Gap between bands −2 and −1 of a Dirac cone in a hexagonal superlattice with plane group p6mm

In the infinite plane, H = σ·p + U + mσz with p = −i∇ and

U = 0
m = −0.2 C₁ − 0.1 C₂
C₁ = cos x + cos y + cos(x − y)
C₂ = cos(2x − y) + cos(x − 2y) + cos(x + y)

The coordinates are the phases of the reciprocal basis vectors b₁ and b₂, the second anticlockwise of the first, and energies are in units of ħ|b₁| times the cone's velocity. Reciprocal vectors G = (h, j) have integer entries, and |G|² = h² + hj + j². Number the bands in order as …, −1, 1, …, continuing from the bare cones. Bound Δ = min E₋₁(k) − max E₋₂(k).

Bounds, including those on ‖W‖ and |k| below, are rounded outwards (lower ones down, upper ones up). Percentages and bounds on Δ come from the printed numbers.

Subdivision and term-by-term estimates bound the two entries of W = U + mσz: −0.9 ≤ −0.2 C₁ − 0.1 C₂ ≤ 0.31 and −0.31 ≤ 0.2 C₁ + 0.1 C₂ ≤ 0.9. So ‖W‖ ≤ 0.9.

H has no lowest level, so a truncated matrix A gives no bound by itself. In the window |E| < 1.1, and for |k| ≤ 0.578, an omitted wave keeps a margin d = |G| − 0.578 − 0.9 − 1.1. If every d is positive, the omitted block of H − E has an inverse between ±1/d, even while W is being switched on. So by the Schur complement, with N states kept, bands −2 and −1 lie between levels N/2 − 1 and N/2 of A − R and the same levels of A + R, where R = Σ W|p⟩⟨p|W/d over the omitted states. A bound counts only if it falls inside the window. Where a coarse search puts the edges:

states | least d | E₋₂ at M, in A | certified | E₋₁ at K, in A | certified
14 | (√3 − 0.578) − 2 ≈ −0.85 | −0.5776 | no bound | −0.4352 | no bound
38 | (√7 − 0.578) − 2 ≈ 0.07 | −0.5760 | [−0.614, −0.518] | −0.4478 | [−0.50, −0.28]
86 | (√13 − 0.578) − 2 ≈ 1.03 | −0.57686 | [−0.57689, −0.57684] | −0.44870 | [−0.44876, −0.44864]

In A, E₋₂ is too low with 14 states and too high with 38 states, and E₋₁ is too high with 14 or 38 states. The lattice's symmetries, with the spin turned to match and time reversed for each reflection, leave 1/12 of the zone, a triangle with corners Γ = (0, 0), M = (1/2, 0) and K = (1/3, 1/3).

k | bare cones | E₋₂ | E₋₁
Γ | −1.00, 0 | [−0.910, −0.909] | [−0.008, −0.007]
M | −0.50, −0.50 | [−0.577, −0.576] | [−0.403, −0.402]
K | −0.58, −0.58 | [−0.582, −0.581] | [−0.449, −0.448]

A is affine in k. On a triangle, the top Ritz value of A + R in the centre's states up to band −2 is convex, and so greatest at a corner. Six triangles give E₋₂ ≤ −0.540:

corners | top Ritz value there
Γ, (1/4, 0), (1/6, 1/6) | −0.901, −0.735, −0.713
(1/6, 1/6), (1/3, 1/12), (1/4, 1/4) | −0.713, −0.632, −0.618
(1/4, 0), (1/3, 1/12), (1/6, 1/6) | −0.733, −0.632, −0.714
(1/4, 0), M, (1/3, 1/12) | −0.726, −0.540, −0.635
(1/4, 1/4), (1/3, 1/12), K | −0.620, −0.621, −0.549
(1/3, 1/12), M, K | −0.615, −0.558, −0.546

For E₋₁, add to A − R a large multiple of the projector on the centre's states up to band −2. By its rank, the least eigenvalue is still at most the level that bounds E₋₁. That is concave, and so least at a corner. Six triangles give E₋₁ ≥ −0.475:

corners | least eigenvalue there
Γ, M, (1/6, 1/6) | −0.015, −0.463, −0.271
(1/6, 1/6), (1/3, 1/12), (1/4, 1/4) | −0.273, −0.350, −0.394
(1/4, 1/4), (1/3, 1/12), (1/3, 5/24) | −0.392, −0.351, −0.418
(1/4, 1/4), (1/3, 5/24), K | −0.399, −0.416, −0.471
(1/3, 1/12), (5/12, 1/6), K | −0.372, −0.429, −0.475
(1/3, 1/12), M, (5/12, 1/6) | −0.367, −0.412, −0.431

Conversely, E₋₂ ≥ −0.57689 at M and E₋₁ ≤ −0.44864 at K, so Δ ≤ 0.12825. The slack is the distance to that, as a share of its size. Now bisect the worst cell repeatedly, each half keeping its parent's bound if that is better.

triangles | max E₋₂ ≤ | min E₋₁ ≥ | Δ ≥ | slack | time
6 + 6 | −0.540 | −0.475 | 0.065 | 49% | 0.2 s
24 + 24 | −0.5736 | −0.4490 | 0.1246 | 2.8% | 0.6 s
100 + 24 | −0.57684 | −0.44896 | 0.12788 | 0.29% | 1.7 s

So 0.12788 ≤ Δ ≤ 0.12825. Discarding the cells whose bounds rule them out puts the maximum within 0.037 of M and the minimum within 0.016 of K, up to symmetry, so the gap is indirect.